Barta bounds for the 6fπ level of OH⁸⁺ at R = 1

An electron in ℝ³ has H = −½Δ − 8/r_A − 1/r_B in atomic units, with A and B fixed 1 apart. With ξ = r_A+r_B and η = r_B−r_A, 6fπ is ρe^(iφ)f(ξ)g(η), in cylindrical ρ and φ, where f has 2 nodes and g has 2 nodes. We enclose its energy E without any integral.

Bounds are rounded outwards (lower ones down, upper ones up). Gaps come from the printed bounds.

For E = −2p², 2r_Ar_B(H−E) acts on fg as the sum of
X = −(ξ²−1)∂² − 4ξ∂ + p²(ξ²−1) − 9ξ and Y = −(1−η²)∂² + 4η∂ + p²(1−η²) − 7η.
X's third eigenvalue α and Y's third β grow with p and cancel at 6fπ, so α + β ≥ 0 at some p proves E ≥ −2p². Barta's inequality, applied between the nodes, keeps them within the ranges of Xf/f and Yg/g for trial functions with the right numbers of nodes. These ratios have poles unless Xf and Yg vanish at the nodes.

From below, take p = 0.7547, t = (ξ−1)/(ξ+1) in [0,1), and f = (ξ+1)^(3.9627) e^(−0.7547ξ)h(t). Then Xf/f has the term (1.5094×5.9627 − 9)ξ ≥ 0.00009938, and the rest is −13.9067 − 19.6657t − [t(1−t)²h″ + (2 + 2.9066t − 7.9254t²)h′]/h. Put h = (t−0.59526)(t−0.77436)exp(∫v dt) with v ≈ 1.1171 − 0.4383t, which makes Xf vanish at 0.59526 and 0.77436. That makes the rest
−10.1982 − 2.9299t + 5.9514t² − 4.6805t³ + 1.3634t⁴ − 0.1921t⁵,
whose turning and end values are −10.1982 at t = 0, −10.6860 at 0.43, −10.6341 at 0.80 and −10.6859 at 1. Adding the ξ term's 0.00009938, α ≥ −10.686.
Put g = (η+0.1748)(η−0.6317)exp(∫v dη) with v = ℓ + (η+0.1748)(η−0.6317)(0.0038), where ℓ ≈ 0.8756 − 0.0210η has the least degree that makes Yg vanish at −0.1748 and 0.6317. Then Yg/g = 0.5696 − 7η − 0.5696η² − (1−η²)(0.7433 − 0.0321η + 0.0072η² − 0.0002η³ + (1×10⁻⁵)η⁴) + 4η(0.8752 − 0.0227η + 0.0038η²) − (−10.8695 − 3.4682η + 0.0874η² − 0.0152η³), the last bracket coming from differentiating the factor (η+0.1748)(η−0.6317). That is
10.6958 + 0.0012η − 0.0116η² − 0.0016η³ + 0.0072η⁴ − 0.0002η⁵ + (1×10⁻⁵)η⁶,
whose turning and end values are 10.6918 at η = −1, 10.6911 at −0.84, 10.6958 at 0.05, 10.6908 at 0.98 and 10.6908 at 1. So β ≥ 10.690, α + β ≥ 0.004, and E ≥ −2(0.7547)² ≥ −1.1392. Here and below, coefficients are shown rounded, but each step and value uses the exact ones.

From above, take p = 0.752, and f = (ξ+1)^(3.984) e^(−0.752ξ)h(t). Then Xf/f has the term (1.504×5.984 − 9)ξ ≤ −0.000064, and the rest is −13.9599 − 19.8563t − [t(1−t)²h″ + (2 + 2.96t − 7.968t²)h′]/h. Put h = (t−0.59828)(t−0.77568)exp(∫v dt) with v ≈ 1.3303 − 0.7550t, which makes Xf vanish at 0.59828 and 0.77568. That makes the rest
−10.6992 − 2.0560t + 7.5859t² − 8.5984t³ + 3.1490t⁴ − 0.5701t⁵,
whose turning and end values are −10.6992 at t = 0, −10.8710 at 0.19, −10.6940 at 0.62 and −11.1887 at 1. Adding the ξ term's −0.000064, α ≤ −10.694.
Put g = (η+0.1748)(η−0.6317)exp(∫v dη) with v = ℓ + (η+0.1748)(η−0.6317)(0.0041), where ℓ ≈ 0.8756 − 0.0210η has the least degree that makes Yg vanish at −0.1748 and 0.6317. Then Yg/g = 0.5655 − 7η − 0.5655η² − (1−η²)(0.7431 − 0.0318η + 0.0077η² − 0.0002η³ + (2×10⁻⁵)η⁴) + 4η(0.8752 − 0.0228η + 0.0041η²) − (−10.8698 − 3.4670η + 0.0876η² − 0.0164η³)
= 10.6922 − 0.0005η − 0.0091η² + 0.0012η³ + 0.0077η⁴ − 0.0002η⁵ + (2×10⁻⁵)η⁶,
whose turning and end values are 10.6902 at η = −1, 10.6893 at −0.81, 10.6922 at −0.03, 10.6896 at 0.73 and 10.6913 at 1. So β ≤ 10.693, α + β ≤ −0.001, and E ≤ −2(0.752)² ≤ −1.1310.

At p = 0.7547, α's floor −10.686 becomes −12.36 with the node 0.59526 at 0.58526, −17.43 with the node 0.59526 at 0.60526, −26.74 with the node 0.77436 at 0.76436 and −15.41 with the node 0.77436 at 0.78436. At p = 0.7547, β's floor 10.690 becomes 9.33 with the node −0.1748 at −0.2248, 8.39 with the node −0.1748 at −0.1248, 6.56 with the node 0.6317 at 0.5817, 7.97 with the node 0.6317 at 0.6817 and 10.684 without the coefficient 0.0038. Without (ξ+1)^(3.9627), Xf/f would fall like −5.9812ξ and give no bound.

Tuning p, the nodes and the polynomials in the two exponents, of the listed degrees in t and η, gives these bounds on E. It starts from a fit to the finite-difference results below. The slack is how far the floors lie under α and β at the true p.
degrees | lower | upper | gap/(−E) | slack under α, β | time
2, 2 | −1.1393 | −1.1306 | 0.77% | 0.04, 0.008 | 70 ms
2, 3 | −1.1389 | −1.1312 | 0.68% | 0.04, 0.0006 | 70 ms
3, 4 | −1.1369 | −1.1354 | 0.13% | 0.004, 5×10⁻⁵ | 80 ms
3, 5 | −1.1369 | −1.1354 | 0.13% | 0.004, 5×10⁻⁶ | 90 ms
4, 6 | −1.13670 | −1.13653 | 0.015% | 0.001, <10⁻⁶ | 90 ms
5, 8 | −1.136632 | −1.136598 | 0.0030% | 0.0001, <10⁻⁶ | 0.1 s
6, 10 | −1.1366258 | −1.1366208 | 0.00044% | 4×10⁻⁵, <10⁻⁶ | 0.1 s

Finite differences, uncertified, give E ≈ −1.13662 and α = −β ≈ −10.69, with f vanishing at t ≈ 0.596 and 0.775 and g vanishing at η ≈ −0.175 and 0.632.